The order of the low levels of two electrons on three charges 5/4 (line, R = 2.5 bohr)

Two electrons move in the continuum around fixed point charges: X(1), X(2) and X(3) lie on a line in that order, with spacing R, where R = 2.5. In atomic units Ĥ = h₁ + h₂ + 1/r₁₂, with h = −∇²/2 − (5/4)/r_X(1) − (5/4)/r_X(2) − (5/4)/r_X(3). Energies omit the Coulomb energy among the centres, 2·(25/16)/2.5 + (25/16)/5 = 1.5625. The point group is D∞h, of whose rotations about the z axis only multiples of 45° are used to sort the states. Levels are numbered 1¹Σg⁺, 2¹Σg⁺, … in each sector. How much of their order can be proved?

Bounds are rounded outwards (lower ones down, upper ones up). Gaps come from the printed numbers.

The states of h below −0.321 are counted by the eigenvalues above 1 of its Birman–Schwinger kernel. Expanding that in 1518 Sturmians, with a bound on the rest, shows that eigenvalue number 32 is at most 0.985, so there are only 31: 6×σg + 5×σu + 4×πu + 2×πg + 2×δg + δu + φu. Gaussian orbitals |i⟩ approximate those, and 2×πu + 3×σg + πg + 2×σu + δg more allow for correlation. Bounds on their residuals prove h ≥ Σ eᵢ|i⟩⟨i| − 0.321(1 − P), where P projects on all 44. These are the main ones used below, with their radius about the centre of charge, their mean inverse distance from each kind of centre (which shows where they sit) and their e:

orbital | √⟨r²⟩ | ⟨1/r_X(1)⟩ | ⟨1/r_X(2)⟩ | e
1σg | 1.59 | 0.48 | 1.11 | −1.8265
1σu | 2.61 | 0.75 | 0.44 | −1.5379
2σg | 2.60 | 0.71 | 0.68 | −1.3550
1πu | 2.70 | 0.33 | 0.47 | −0.9454
3σg | 3.6 | 0.30 | 0.40 | −0.7625
1πg | 3.6 | 0.34 | 0.33 | −0.7177
2σu | 4.0 | 0.36 | 0.39 | −0.6782
4σg | 5.2 | 0.28 | 0.30 | −0.5740

Without repulsion a configuration has its bare energy, the sum of its e. A state with an electron outside P is only known to lie above −1.8265 − 0.321 = −2.1475, a ceiling on every bound from these orbitals. Bazley's projection restores part of the repulsion: by Cauchy–Schwarz, 1/r₁₂ is at least the operator that is (Q r₁₂ Q)⁻¹ on a set Q of configurations and 0 elsewhere, so that replacement lowers every level. Here Q holds all 1936 products, and the true Ĥ in the same space gives upper bounds (41 s). Each gap is relative to the level's distance below the one-electron ion at −1.826.

level | leading configuration (uncertified) | its bare energy | lower | upper | gap
1¹Σg⁺ | (1σg)² 76% | −1.8265 − 1.8265 = −3.6530 | −3.134 | −3.121 | 1.0%
1³Σu⁺ | 1σg 1σu 95% | −1.8265 − 1.5379 = −3.3644 | −3.045 | −3.041 | 0.33%
1¹Σu⁺ | 1σg 1σu 91% | −1.8265 − 1.5379 = −3.3644 | −2.900 | −2.889 | 1.0%
1³Σg⁺ | 1σg 2σg 98% | −1.8265 − 1.3550 = −3.1815 | −2.816 | −2.809 | 0.71%
2¹Σg⁺ | (1σu)² 48% | −1.5379 − 1.5379 = −3.0758 | −2.766 | −2.749 | 1.8%
2³Σu⁺ | 1σu 2σg 94% | −1.5379 − 1.3550 = −2.8929 | −2.613 | −2.607 | 0.77%
3¹Σg⁺ | 1σg 2σg 53% | −1.8265 − 1.3550 = −3.1815 | −2.530 | −2.495 | 5.2%
1³Πu | 1σg 1πu 93% | −1.8265 − 0.9454 = −2.7719 | −2.426 | −2.422 | 0.67%
1¹Πu | 1σg 1πu 85% | −1.8265 − 0.9454 = −2.7719 | −2.387 | −2.378 | 1.6%
2³Σg⁺ | 1σg 3σg 90% | −1.8265 − 0.7625 = −2.5890 | −2.310 | −2.306 | 0.83%
4¹Σg⁺ | 1σg 3σg 75% | −1.8265 − 0.7625 = −2.5890 | −2.305 | −2.298 | 1.5%
2¹Σu⁺ | 1σu 2σg 73% | −1.5379 − 1.3550 = −2.8929 | −2.296 | −2.261 | 8.0%
1¹Πg | 1σg 1πg 73% | −1.8265 − 0.7177 = −2.5442 | −2.278 | −2.273 | 1.1%
1³Πg | 1σg 1πg 83% | −1.8265 − 0.7177 = −2.5442 | −2.270 | −2.263 | 1.6%
3³Σu⁺ | 1σg 2σu 68% | −1.8265 − 0.6782 = −2.5047 | −2.250 | −2.246 | 0.95%
3¹Σu⁺ | 1σg 2σu 50% | −1.8265 − 0.6782 = −2.5047 | −2.237 | −2.231 | 1.5%
5¹Σg⁺ | (2σg)² 52% | −1.3550 − 1.3550 = −2.7100 | −2.213 | −2.181 | 9.0%
3³Σg⁺ | 1σg 4σg 84% | −1.8265 − 0.5740 = −2.4005 | −2.184 | −2.178 | 1.7%
2³Πg | 1σu 1πu 84% | −1.5379 − 0.9454 = −2.4833 | −2.174 | −2.169 | 1.5%

The same calculation puts every other level at −2.164 or above, so exactly 8·1 + 2·2 + 6·3 + 3·6 = 48 states lie lower, counting each level's spin and spatial degeneracy. The proved order is 1¹Σg⁺ < 1³Σu⁺ < 1¹Σu⁺ < 1³Σg⁺ < 2¹Σg⁺ < 2³Σu⁺ < 3¹Σg⁺ < 1³Πu < 1¹Πu < 2³Σg⁺ < 4¹Σg⁺ < {2¹Σu⁺, 1¹Πg, 1³Πg} < 3³Σu⁺ < 3¹Σu⁺ < {5¹Σg⁺, 3³Σg⁺} < 2³Πg, with chains of overlapping enclosures in braces. Within braces, 1¹Πg lies below 1³Πg. Repulsion puts 4¹Σg⁺ below 2¹Σu⁺, although 1σg 3σg starts 0.3039 above 1σu 2σg.

Separate Temple–Lehmann bounds with correlated Gaussians narrow 1¹Σg⁺ to [−3.12297336, −3.12296504], 1³Σu⁺ to [−3.04145189, −3.04144811], 1¹Σu⁺ to [−2.89061833, −2.89061252] and 2³Σu⁺ to [−2.608429, −2.608405].

Where one configuration makes up at least half of both a triplet and a singlet of the same symmetry, the best of these enclosures test Hund's rule. The means are those of the pure configuration in each spin:

configuration | levels | ⟨r₁₂⟩ | ⟨1/r₁₂⟩ | singlet − triplet | lower level
1σg 1σu | 1³Σu⁺, 1¹Σu⁺ | 3.32, 2.32 | 0.347, 0.558 | [0.15082978, 0.15083937] | triplet
1σg 2σg | 1³Σg⁺, 3¹Σg⁺ | 2.91, 2.61 | 0.384, 0.624 | [0.279, 0.321] | triplet
1σu 2σg | 2³Σu⁺, 2¹Σu⁺ | 4.39, 2.02 | 0.277, 0.723 | [0.312405, 0.347429] | triplet
1σg 1πu | 1³Πu, 1¹Πu | 3.07, 2.74 | 0.383, 0.472 | [0.035, 0.048] | triplet
1σg 3σg | 2³Σg⁺, 4¹Σg⁺ | 3.71, 3.67 | 0.310, 0.357 | [0.001, 0.012] | triplet
1σg 1πg | 1³Πg, 1¹Πg | 3.69, 3.66 | 0.316, 0.338 | [−0.015, −0.003] | singlet
1σg 2σu | 3³Σu⁺, 3¹Σu⁺ | 3.92, 3.84 | 0.325, 0.399 | [0.009, 0.019] | triplet